Lower bounds from spin-reflection positivity for an acyclic C₁₁H₁₃ radical in the Pariser–Parr–Pople model

The molecule is C₁₁H₁₃, with the SMILES [CH2]C(C=CC=C)=C(C=C)C=C. Its 11 carbons, numbered in that order, have one π orbital each, and the 10 bonds are 1–2–3–4–5–6, 7–8–9, 10–11, 2–7 and 7–10. The Hamiltonian is H = −t Σ hᵢⱼ + U Σ nᵢ↑nᵢ↓ + Σ Vᵢⱼ(nᵢ − 1)(nⱼ − 1), where hᵢⱼ = Σσ (c†ᵢσ cⱼσ + h.c.) hops along a bond. Here t = 2.4 eV and U = 11.26 eV. The geometry is idealized as flat, with bonds of 1.4 Å and 120° angles; 7–2–3–4, 1–2–7–8, 2–3–4–5, 3–4–5–6, 2–7–8–9 and 2–7–10–11 are trans. The last sum has each pair of atoms once. At r Å apart, Vᵢⱼ is Ohno's form U/√(1 + (Ur/14.4)²) rounded to 0.01 eV, which at the shortest distances gives 7.59 eV at 1.40 Å, 5.25 eV at 2.425 Å and 4.68 eV at 2.80 Å.

E(M) is the lowest energy of this finite lattice model with 11 π electrons and Sᶻ = M, that is, with total spin at least M. We certify these energies and the spin gap.

Bounds are rounded outwards (lower ones down, upper ones up), unless marked ≈. Differences and percentages come from the printed numbers, and errors marked < are rounded up.

Atoms 1, 3, 5, 7, 9 and 11 form one sublattice, against five in the other, and we start from half the difference, M = 1/2. Exchange particles and holes for the down spins, with a sign on one sublattice. A state becomes a 462×462 matrix W, indexed by the occupations a of six up electrons and b of six down holes. H acts as L(W) = TW + WT + D∘W, where T is the spinless hopping, ∘ multiplies entries, and D(a, b) = ½Σᵢⱼ Vᵢⱼ(aᵢ − bᵢ)(aⱼ − bⱼ) with Vᵢᵢ = 11.26 eV. Moving one electron from atom 1 to 2 costs D = 11.26 − 7.59 = 3.67 eV. The matrix V has no eigenvalue below 1.77 eV, so the cross term −a·Vb is minus a Gram matrix.

Replacing a Hermitian W by |W| can't raise that term and changes no other, so some lowest state has W₀ ⪰ 0 (Lieb). If W ≻ 0 and L(W) ⪰ eW, then E(1/2) tr(W₀W) = tr(W₀L(W)) ≥ e tr(W₀W). This matrix form of Barta's bound needs only 462×462 factorizations for 213,444 amplitudes. The Hückel levels are ±5.170, ±3.961, ±2.851, ±2.400, ±1.137 and 0 eV. W = 1 has L(W) = 2T, so the lowest six give e ≈ 2×(−15.519) = −31.038 eV. The best determinant found gives −20.34612 eV and a converged Lanczos vector −21.85962 eV. Errors below are measured from the latter, as shares of the correlation energy between the two, 1.51350 eV.

The matrix exp(−βT) is a projected spin-density-wave state, and multiplying its entries by exp(−gD), a Jastrow factor, keeps it positive (β and g are in 1/eV). With tr W² = 1 and δ = 10⁻⁷ added to the diagonal, the largest e and the Rayleigh quotient bracket E(1/2) (a dash is below −100):

β | g = 0 | g = 0.02 | g = 0.05 | g = 0.07 | g = 0.1
0.3 | [−29.0, −19.4] | [−24.1, −19.1] | [−23.7, −18.5] | [−24.0, −18.0] | [−24.5, −17.2]
0.5 | [–, −20.6] | [−66, −20.8] | [−25.1, −20.91] | [−22.77, −20.7] | [−23.3, −20.3]
0.7 | [–, −20.4] | [–, −20.95] | [−40, −21.35] | [−25.3, −21.43] | [−23.3, −21.30]
1.5 | [–, −19.8] | [–, −20.5] | [−69, −21.25] | [−49, −21.52] | [−37, −21.66]
3 | [–, −19.6] | [–, −20.3] | [−88, −21.13] | [−79, −21.43] | [−80, −21.62]
10 | [–, −19.6] | [–, −20.3] | [–, −21.11] | [–, −21.41] | [–, −21.61]

The best lower bound here, at β = 0.5 and g = 0.07, errs by 60%, and the best upper bound, at β = 1.5 and g = 0.1, by 13%. The latter state's own lower bound is worse than that of W = 1. Lanczos vectors grown from W = 1 needn't be positive, so δ is tuned for their lower bounds.

steps | least eigenvalue of W | δ | E(1/2) ≥ | error | E(1/2) ≤ | error
4 | −0.04 | 0.1 | −25.88 | 266% | −17.617 | 280%
8 | −0.02 | 0.1 | −23.34 | 98% | −21.345 | 34%
12 | −0.02 | 0.3 | −25.50 | 241% | −21.779 | 5.3%
16 | −0.002 | 0.03 | −24.00 | 141% | −21.8502 | 0.62%
24 | −10⁻⁴ | 0.001 | −22.68 | 54% | −21.85949 | 0.0086%
32 | −10⁻⁵ | 10⁻⁴ | −22.03 | 11% | −21.85962 | <0.0007%

After 104 Lanczos steps, W's eigenvalues begin 0.904, 0.226, 0.179, 0.155 and 0.152, and eight of the 462 are below 10⁻⁷. With δ = 10⁻⁹ it proves −21.85963 ≤ E(1/2) ≤ −21.85962 eV, in 4.8 s. Other sectors go the same way.

M | size of W | free electrons | E(M) ≥ | E(M) ≤ | E(M) − E(M − 1)
1/2 | 462 | −31.038 | −21.8597 | −21.8596 | –
3/2 | 330 | −28.764 | −20.2255 | −20.2254 | [1.6341, 1.6343]
5/2 | 165 | −23.964 | −16.6527 | −16.6526 | [3.5727, 3.5729]
7/2 | 55 | −18.262 | −12.5330 | −12.5329 | [4.1196, 4.1198]
9/2 | 11 | −10.340 | −7.1125 | −7.1124 | [5.4204, 5.4206]
11/2 | 1 | 0.000 | 0.0000 | 0.0000 | [7.1124, 7.1125]

So the ground state is a doublet, and the lowest state of higher spin is 1.6341 to 1.6343 eV above it, against 2.274 eV for free electrons.